Bottom of the lowest band, from local energies, in an oblique lattice with plane group p1

A particle in the infinite continuum has H = −∇² + V, where

V = −0.3 C₁ + 0.3 C₂ − 0.3 C₃
C₁ = cos x
C₂ = cos y
C₃ = sin(x − y)

The coordinates are the phases bᵢ·r of the cell's reciprocal basis, so ∇² = ∂x² + 0.5∂x∂y + 2∂y², with energies in units of ħ²b₁²/2m. Reciprocal vectors G = (h, j) have integer entries, and |G|² = h² + 0.5hj + 2j². Bound the least energy E₀, which is measured from V's mean.

Bounds are rounded outwards (lower ones down, upper ones up). Percentages come from the printed numbers.

Term by term V ≥ −(0.3×1 + 0.3×1 + 0.3×1) = −0.9, and subdividing the cell proves V ≥ v = −0.78. To improve on E₀ ≥ −0.78, write H = (∇ + ∇S)†·(∇ + ∇S) + ε, with S real and periodic. Here ε = V + ∇²S − |∇S|² is the local energy of exp(−S). The first term is nonnegative and annihilates exp(−S), so min ε ≤ E₀ ≤ max ε (Barta).

Build S from C₁, C₂ and C₃. Each symmetrized wave C below has −∇²C = tC, so its coefficient in ∇Cᵢ·∇Cⱼ is that in CᵢCⱼ times (tᵢ + tⱼ − t)/2.

wave | t | size at most
C₁ | 1 | 1
C₂ | 2 | 1
C₃ | 2.5 | 1
C₄ = sin x | 1 | 1
C₅ = sin y | 2 | 1
C₆ = cos(x − y) | 2.5 | 1
C₇ = cos(x + y) | 3.5 | 1
C₈ = cos 2x | 4 | 1
C₉ = sin(2x − y) | 5 | 1
C₁₀ = sin(x − 2y) | 8 | 1
C₁₁ = cos 2y | 8 | 1
C₁₂ = cos(2x − 2y) | 10 | 1

C₁² = 1/2 + (1/2) C₈, so |∇C₁|² = 1/2 − (1/2) C₈
C₁C₂ = (1/2) C₆ + (1/2) C₇, so ∇C₁·∇C₂ = (1/8) C₆ − (1/8) C₇
C₁C₃ = −(1/2) C₅ + (1/2) C₉, so ∇C₁·∇C₃ = −(3/8) C₅ − (3/8) C₉
C₂² = 1/2 + (1/2) C₁₁, so |∇C₂|² = 1 − C₁₁
C₂C₃ = (1/2) C₄ + (1/2) C₁₀, so ∇C₂·∇C₃ = (7/8) C₄ − (7/8) C₁₀
C₃² = 1/2 − (1/2) C₁₂, so |∇C₃|² = 5/4 + (5/4) C₁₂

For S = s₁C₁ + s₂C₂ + s₃C₃, ε has mean −0.5 s₁² − s₂² − 1.25 s₃², and its terms include C₁ times −0.3 − s₁, C₂ times 0.3 − 2 s₂ and C₃ times −0.3 − 2.5 s₃.

The coefficients −0.3, 0.15 and −0.12 would make ∇²S cancel V. Taking just that, S = −0.3 C₁ + 0.15 C₂ − 0.12 C₃ gives
ε = −0.0855 + 0.0315 C₄ + 0.027 C₅ + 0.01125 C₆ − 0.01125 C₇ + 0.045 C₈ + 0.027 C₉ − 0.0315 C₁₀ + 0.0225 C₁₁ − 0.018 C₁₂.
The waves add up to at most 0.22500 in size, so E₀ ≥ −0.3105.

Tuned for the true minimum, S = −0.21 C₁ + 0.12 C₂ − 0.11 C₃ gives
ε = −0.051575 − 0.09 C₁ + 0.06 C₂ − 0.025 C₃ + 0.0231 C₄ + 0.017325 C₅ + 0.0063 C₆ − 0.0063 C₇ + 0.02205 C₈ + 0.017325 C₉ − 0.0231 C₁₀ + 0.0144 C₁₁ − 0.015125 C₁₂.
At (0, π), ε ≈ −0.1803, and subdivision proves −0.1994 ≤ ε ≤ 0.156 everywhere.

Since min ε is concave in S, it can be maximized numerically, and then proved by subdivision. The listed waves join S in order of their terms' sizes in the last ε above. The shortfall is measured from the upper end of −0.08425 ≤ E₀ ≤ −0.08424, which Ritz's method and a Schur complement give in 433 fully symmetric functions (the ground state is positive, so it has that symmetry).

waves in S | rounded coefficients of C₁, C₂, C₃ | E₀ ≥ | relative shortfall | time
C₁, C₂ and C₃ | −0.21, 0.11, −0.11 | −0.1973 | 134% | 54 ms
+ C₄, C₁₀ | −0.23, 0.13, −0.12 | −0.1781 | 111% | 46 ms
+ C₅, C₈, C₉ | −0.28, 0.14, −0.12 | −0.1266 | 50% | 77 ms
+ C₆, C₇, C₁₁, C₁₂ | −0.28, 0.15, −0.12 | −0.1000 | 19% | 83 ms
+ 12 more from the previous row's ε | −0.29, 0.15, −0.12 | −0.0931 | 11% | 0.2 s
+ 24 more from the previous row's ε | −0.29, 0.15, −0.12 | −0.0903 | 7.2% | 0.5 s

Add one wave to C₁, C₂ and C₃ and optimize again, for six of the nine others. C₄ with a rounded coefficient of 0.025 gives E₀ ≥ −0.1796 (removing 16% of the shortfall), C₅ with 0.0083 gives −0.1884 (7.9%), C₈ with 0.014 gives −0.1658 (28%), C₉ with 0.0037 gives −0.1884 (7.9%), C₁₀ with −0.0038 gives −0.1785 (17%) and C₁₂ with −0.0058 gives −0.1699 (24%).

Second-order perturbation theory gives −0.3²×(1/2)/1 − 0.3²×(1/2)/2 − 0.3²×(1/2)/2.5 ≈ −0.08550, which is provably too low, by about 1.5% of |E₀|.